Ground-state phase diagram of the lattice gas on the breathing square lattice

The infinite breathing square lattice has sites (0,0), (3,0), (0,3), (3,3), repeated with periods (7,0) and (0,7), with metric R² = x² + y². Each site has an occupation n = 0 or 1, and H = Σ V nᵢnⱼ + Σ W nᵢnⱼnₖ − Σ μ nᵢ, counting each pair once, with couplings labelled by symmetry class. W acts on every image of the right triangle (0,0), (3,0), (0,3) (1 per site).

class | R² | example | pairs per site
1 | 9 | (0,0) to (3,0) | 1
2 | 16 | (−4,0) to (0,0) | 1

Bound the ground-state energy per site, E₀, for all real V₁, V₂, W and μ.

With spatial averages θ = ⟨n⟩, P = ⟨nᵢnⱼ⟩ and T = ⟨nᵢnⱼnₖ⟩, the energy per site is E = −μθ + V₁P₁ + V₂P₂ + WT. An inequality that holds in every state of a small cluster can be averaged over all the cluster's symmetry images. That makes it a linear constraint on these moments in any configuration, periodic or not. Below, a, b, c, … are the values on a cluster's sites, in order, and brackets give the classes of their pairs.

On the pair a (−4,0), b (0,0) [in class 2], L₁ = ⟨a(1−b)⟩ = θ − P₂ ≥ 0.
On the sites of L₁, L₂ = ⟨(1−a)(1−b)⟩ = 1 − 2θ + P₂ ≥ 0.
On (0,0), (3,0) [in class 1], L₃ = ⟨(1−a)(1−b)⟩ = 1 − 2θ + P₁ ≥ 0.
On the right triangle a (0,0), b (3,0), c (0,3) [ab, ac in class 1; abc in T], ⟨ab(1−c) + ac(1−b)⟩ = 2P₁ − 2T, so L₄ = P₁ − T ≥ 0.
On the sites of L₄, L₅ = ⟨a(1−b)(1−c)⟩ = θ − 2P₁ + T ≥ 0.
On the square a (0,0), b (3,0), c (0,3), d (3,3), add these lines, whose means follow the arrows:
  −(a + b + c + d) → −4θ
  abc + abd + acd + bcd → 4T
Over 2⁴ states the least sum is −2, so L₆ = 1 − 2θ + 2T ≥ 0.

These, with the obvious P₂ ≥ 0 and T ≥ 0, enclose a polytope with 9 vertices. As E is linear, its least value at a vertex bounds E₀ from below.

vertex | k with Lₖ = 0 | θ | P₁ | P₂ | T | E
I | 1, 2, 3, 4, 5 | 1 | 1 | 1 | 1 | V₁ + V₂ + W − μ
II | 2, 3, 5, 6 | 3/4 | 1/2 | 1/2 | 1/4 | (2V₁ + 2V₂ + W − 3μ)/4
III | 2, 3, 4, 6 | 1/2 | 0 | 0 | 0 | −μ/2
IV | 1, 4, 5 | 0 | 0 | 0 | 0 | 0
V | 2, 4, 5 | 1/2 | 1/2 | 0 | 1/2 | (V₁ + W − μ)/2
VI | 1, 5, 6 | 1/2 | 1/4 | 1/2 | 0 | (V₁ + 2V₂ − 2μ)/4
VII | 2, 5, 6 | 1/2 | 1/4 | 0 | 0 | (V₁ − 2μ)/4
VIII | 1, 3, 4, 6 | 1/2 | 0 | 1/2 | 0 | (V₂ − μ)/2
IX | 1, 3, 5, 6 | 3/4 | 1/2 | 3/4 | 1/4 | (2V₁ + 3V₂ + W − 3μ)/4

Periodic structures realize these:
I: the full lattice.
II: vacancies only where x − y ≡ 4 mod 7 (4-site cell).
III: particles only where x + y ≡ 3 mod 7 (4-site cell).
IV: the empty lattice.
V: particles only where x + y ≡ 0, 3, 6 mod 14 (8-site cell).
VI: particles only where y ≡ 0 mod 2 (8-site cell).
VII: particles only where 2x + y ≡ 0, 2, 3, 13 mod 14 (8-site cell).
VIII: particles only where x + y ≡ 0 mod 2 (8-site cell).
IX: vacancies only at (−4,−4), (0,−4), (−4,0), (0,0), with periods (14,0), (0,14) (16-site cell).

As all 9 are realized, the bound is always exact. A realized vertex is a ground state wherever no adjacent vertex (in brackets) is lower, for example:
VII: V₁ + 2V₂ + W ≥ μ (II), V₁ ≤ 0 (III), 2μ ≥ V₁ (IV), V₁ + 2W ≥ 0 (V), V₂ ≥ 0 (VI).
VIII: 2V₁ + V₂ + 2W ≥ μ (I), V₂ ≤ 0 (III), μ ≥ V₂ (IV), V₁ ≥ 0 (VI), 2V₁ + V₂ + W ≥ μ (IX).
IX: 2V₁ + V₂ + 3W ≥ μ (I), V₂ ≤ 0 (II), μ ≥ V₁ + V₂ + W (VI), μ ≥ 2V₁ + V₂ + W (VIII).

The last table starts from the box in which each moment has its own range, and admits the Lₖ by cluster size. It counts the region's vertices and those that a structure realizes. The searches whose results were kept took 0.02 s, with candidate clusters and inequalities already listed.

inequalities | vertices | realized | relative volume
none | 16 | 2 | 106
up to 2 sites | 12 | 4 | 22.1
up to 3 sites | 8 | 6 | 1.07
up to 4 sites | 9 | 9 | 1.00